Weighted clusters for a compass-type model on the bilayer honeycomb lattice, K = (0.8, 1)

Spins 1/2 with Pauli matrices σ = (X, Y, Z) sit on the infinite bilayer honeycomb lattice. Its 2D cell has four sites (A1 to A4), and A4(−1,0) is A4 shifted by (−1,0) cells. Each cell's eight bonds form two symmetry classes:
class 1, K₁ = 0.8: x-bonds A1–A4, A1–A4(−1,0), A1–A4(0,−1), A2–A3, A2–A3(−1,0), A2–A3(0,−1) (in a layer, making separate nets)
class 2, K₂ = 1: y-bond A1–A2; z-bond A3–A4 (rungs, making dimers)
H = Σ K σᵞᵢσᵞⱼ counts each bond once. Here γ is the bond's own axis. Bound the ground-state energy per site, e.

Bounds are rounded outwards (lower ones down, upper ones up), and a tiny safety margin can shift even round values. Gaps and percentages come from the printed numbers.

Let k₁, k₂ be the means of ⟨σᵞσᵞ⟩ over each class. Then e = 1.2 k₁ + 0.5 k₂. A symmetry that permutes the bonds' axes permutes X, Y and Z with them, by a rotation that includes time reversal if the permutation is odd. A site's half of its bonds splits by axis into anticommuting sums, with norms (1.2, 0.5) at A1. Their squares add, so e ≥ −√(1.2² + 0.5²) ≥ −1.3000.

Any state bounds e from above. These repeat a unit along the given cell vectors, perhaps with commuting or disjoint gates on top, so that interval arithmetic can evaluate them on the infinite lattice.
optimized unit | repeated by | e ≤
four unentangled spins | (1,0) (0,1) | −1.2 + 10⁻⁶
four spins with 8 commuting gates exp(−iθSᶻSᶻ), one a bond, in local axes | (1,0) (0,1) | −1.2520
one 16-site cluster | (2,0) (0,2) | −1.2522
one 12-site cluster joined by three 4-site gates | (1,1) (1,−2) | −1.2523

For Anderson's cluster bound, spread one cell's total couplings, 4.8 for k₁ and 2 for k₂, over the matching terms in a cluster, to make an operator W. Averaged over its symmetry copies, ⟨W⟩ = 4e in the ground state, so e ≥ λ/4 for its lowest eigenvalue λ. The weights can be tuned, and other terms added with weights that cancel over equivalent places, since neither changes that average. These are six of 38 clusters tried with tuned weights, each the best trade-off of bound and simplicity in its size range, except V, picked as a weaker contrast:
I, A1 with two of its four neighbours: A1, A4, A2
II, A1 with its four neighbours and two further sites: A1, A4, A2, A4(−1,0), A4(0,−1), A3(−1,0), A3(0,−1)
III, a class-2 bond with its six neighbours: A1, A2, A3, A4, A3(−1,0), A3(0,−1), A4(−1,0), A4(0,−1)
IV, an octagon with two of its twelve neighbours: A1, A2, A3, A2(1,0), A3(1,−1), A4(1,−1), A1(1,−1), A4(0,−1), A1(1,0), A4
V, A1 with its four neighbours and six further sites: A1, A2, A4, A4(−1,0), A4(0,−1), A1(1,0), A1(−1,0), A1(0,1), A1(0,−1), A1(1,−1), A1(−1,1)
VI, a class-1 hexagon with six of its twelve neighbours: A1, A4, A1(1,0), A4(1,−1), A1(1,−1), A4(0,−1), A2, A3, A2(1,0), A3(0,−1), A2(1,−1), A3(1,−1)

The table has certified lower bounds on e, with the number of free weights in brackets. The gap is from a row's best bound to the best trial state's energy, relative to that energy's magnitude, 1.2523.
cluster | sites | bonds by class | equal weights | tuned weights | added pair terms | added four-site terms | gap | seconds
I | 3 | 1+1 | −1.3001 | none free | −1.3001 (2) | not run | 3.8% | <0.1
II | 7 | 5+3 | −1.2692 | −1.2552 (3) | −1.2548 (26) | not run | 0.20% | 0.2
III | 8 | 6+4 | −1.2678 | −1.2548 (1) | −1.2548 (5) | −1.2548 (10) | 0.20% | 0.8
IV | 10 | 9+4 | −1.2692 | −1.2531 (6) | −1.2530 (53) | not run | 0.056% | 0.6
V | 11 | 9+1 | −1.4404 | −1.3001 (1) | −1.2548 (16) | not run | 0.20% | 2
VI | 12 | 12+6 | −1.2530 | none free | none free | not run | 0.056% | 0.5
On IV, tuned weights close 95% of the gap from −1.2692 and added pair terms 0.59%.

Number the sites of II from 1 to 7. Each row's terms share its weight evenly.
for | terms | equal weight | mean in a ground state of that W | tuned weight
k₁ | 1–2 | 0.96 | −0.986 | 0.2
k₁ | 1–4, 1–5 | 1.92 | −0.932 | 2.3
k₁ | 3–6, 3–7 | 1.92 | −0.932 | 2.3
k₂ | 1–3 | 2/3 | −0.155 | 1
k₂ | 4–6, 5–7 | 4/3 | −0.337 | 1
Equal weights let k₂ be −0.337 on 4–6 but −0.155 on the equivalent 1–3. Tuning gives these two terms the weights 0.50 and 1.0, and both means become −0.232 in a mixture of the tuned W's lowest states. With these rounded weights, interval Cholesky factorization proves W ≥ −5.0211, so e ≥ −1.2553. The table's −1.2552 comes from a separate certificate, with the weights tuned to seven decimals.

That optimum still tells apart operators that the lattice makes equivalent. Added terms equalize the set below, the best of up to four tried, using two of the 23 further free weights.
added terms | mean beforehand | weight
X₂X₄, X₂X₅ | 0.952 | 0.7
X₄X₅ | 0.947 | −0.35
X₆X₇ | 0.947 | −0.35
The five earlier weights are now 0.9, 1.95, 1.95, 1.04, 0.96. With this rounding, W ≥ −5.0191, so e ≥ −1.2548, a gain of 0.0005.

The best lower bound is the table's entry for IV with added pair terms, whose certificate isn't printed. So −1.2530 ≤ e ≤ −1.2523. Diagonalizing 16 sites with periods (2,−2) (1,1) gives an uncertified −1.2524.

Retuning cluster IV, without added terms, at other values of K₁ gives these bounds, beside its uncertified means:
K₁ | e ≥ | k₁ | k₂
0.2 | −0.5470 | −0.33 | −0.90
0.4 | −0.7149 | −0.77 | −0.51
0.6 | −0.9720 | −0.91 | −0.30
1 | −1.5422 | −0.97 | −0.17
1.2 | −1.8350 | −0.98 | −0.14
1.6 | −2.4262 | −0.99 | −0.10
Used as a trial state at another K₁, the original ground state has energy e + (1.5 k₁)(K₁ − 0.8), which can't be below that row's bound. Since e ≤ −1.2523, K₁ = 1 gives k₁ ≥ (−1.5422 + 1.2523)/0.3 ≥ −0.967 and K₁ = 0.6 gives k₁ ≤ (−0.9720 + 1.2523)/(−0.3) ≤ −0.934.